Gap of a frustration-free condensate with 3 modes

N bosons with annihilators a, b, c have the Hamiltonian H/N, where H = B₁†B₁ + B₂†B₂ + 2B₃†B₃ and
B₁ = ab − 2ac
B₂ = ab − 2c²
B₃ = 4ac − b²
Bound the least nonzero level Δ as N → ∞.

All bounds are rounded outwards (lower ones down, upper ones up). The percentage width comes from the printed bounds.

H is a sum of positive terms hᵢⱼ, one for each pair of particles. On monomials in the creation operators it acts by differentiation, and is an integer matrix. Two particles: H = [[2,−2,0,−4], [−2,36,−16,0], [0,−8,4,0], [−2,0,0,8]] on ab,ac,b²,c²; and H = 0 on any other pair. So a pair term has norm at most 39.693.

Upper bounds. A condensate φ on which every B vanishes has zero energy. Move one boson to an eigenvector of the weighted sum of ∇B∇Bᵀ/|φ|². That state is an eigenstate of H/N up to an error of order 1/√N, so each nonzero eigenvalue x is at least Δ. For example, by amplitudes a:b:c,
1:0:0 has [[0,0,0], [0,2,−2], [0,−2,36]], x(x² − 38x + 68) = 0, so Δ ≤ 19 − √293 ≤ 1.8828.
1:2:1 has [[18,−15,12], [−15,17,−19], [12,−19,26]]/3, x(3x² − 61x + 162) = 0, so Δ ≤ (61 − √1777)/6 ≤ 3.141.

Lower bounds. H² sums products of pair terms that coincide (≥ 0), share one particle (T) or are disjoint (R ≥ 0). If T + tR ≥ κH for n particles and some fixed t, averaging over the n-subsets of N particles gives T + tR(n − 3)/(N − 3) ≥ κH(N − 2)/(n − 2). For large N the left side is at most H², so Δ ≥ κ/(n − 2). For n = 3, κ is the least generalized eigenvalue away from the zero mode. On the class of connected states on which H acts:
a²b,a²c,ab²,abc,ac²,b³,b²c,bc²,c³: H = [[4,−4,0,0,−4,0,0,0,0], [−4,72,−16,0,0,0,0,0,0], [0,−16,8,−2,0,0,0,−4,0], [0,0,−4,38,−4,−48,0,0,−12], [−4,0,0,−2,80,0,−16,0,0], [0,0,0,−8,0,12,0,0,0], [0,0,0,0,−16,0,4,0,0], [0,0,−4,0,0,0,0,8,0], [0,0,0,−2,0,0,0,0,24]], T = [[16,−152,32,8,−296,0,64,0,0], [−152,2600,−640,32,8,0,0,64,0], [32,−640,168,−16,8,0,0,−24,24], [16,64,−32,424,−320,−480,32,8,−624], [−296,8,8,−160,3752,96,−704,0,0], [0,0,0,−80,32,96,0,0,96], [64,0,0,16,−704,0,128,0,0], [0,64,−24,4,0,0,0,8,0], [0,0,8,−104,0,96,0,0,384]], κ = −7.560
That proves nothing.

Lower bounds on Δ as n grows. Knabe's version uses only the n-particle gap ε and the pair term's norm, and the other columns are κ/(n − 2):
n | largest matrix | gap ε of H ≥ | Knabe (ε − 39.693)/(n − 2) | t = 0 | t = 1 | t = 100 | seconds
3 | 9 | 0.7738 | none | fails (≈ −7.6) | fails (≈ −7.6) | fails (≈ −7.6) | 0.01
4 | 14 | 2.295 | none | fails (≈ −3.6) | fails (≈ −2.4) | 0.347 | 0.01
5 | 20 | 4.493 | none | fails (≈ −2.0) | fails (≈ −0.59) | 1.68 | 0.01
7 | 35 | 10.65 | none | fails (≈ −0.66) | 0.661 | 1.852 | 0.01
10 | 65 | 16.48 | none | fails (≈ −0.037) | 1.21 | 1.868 | 0.03
15 | 135 | 25.94 | none | 0.372 | 1.49 | 1.8749 | 0.08
25 | 350 | 44.8 | 0.222 | 0.667 | 1.66 | 1.8785 | 0.7

So 1.8785 ≤ Δ ≤ 1.8828, a width of 0.23% of the upper bound. A worst state (uncertified) at n = 25, t = 100 has mean composition 96:4:≈0%, against 100:0:0% for the best condensate above.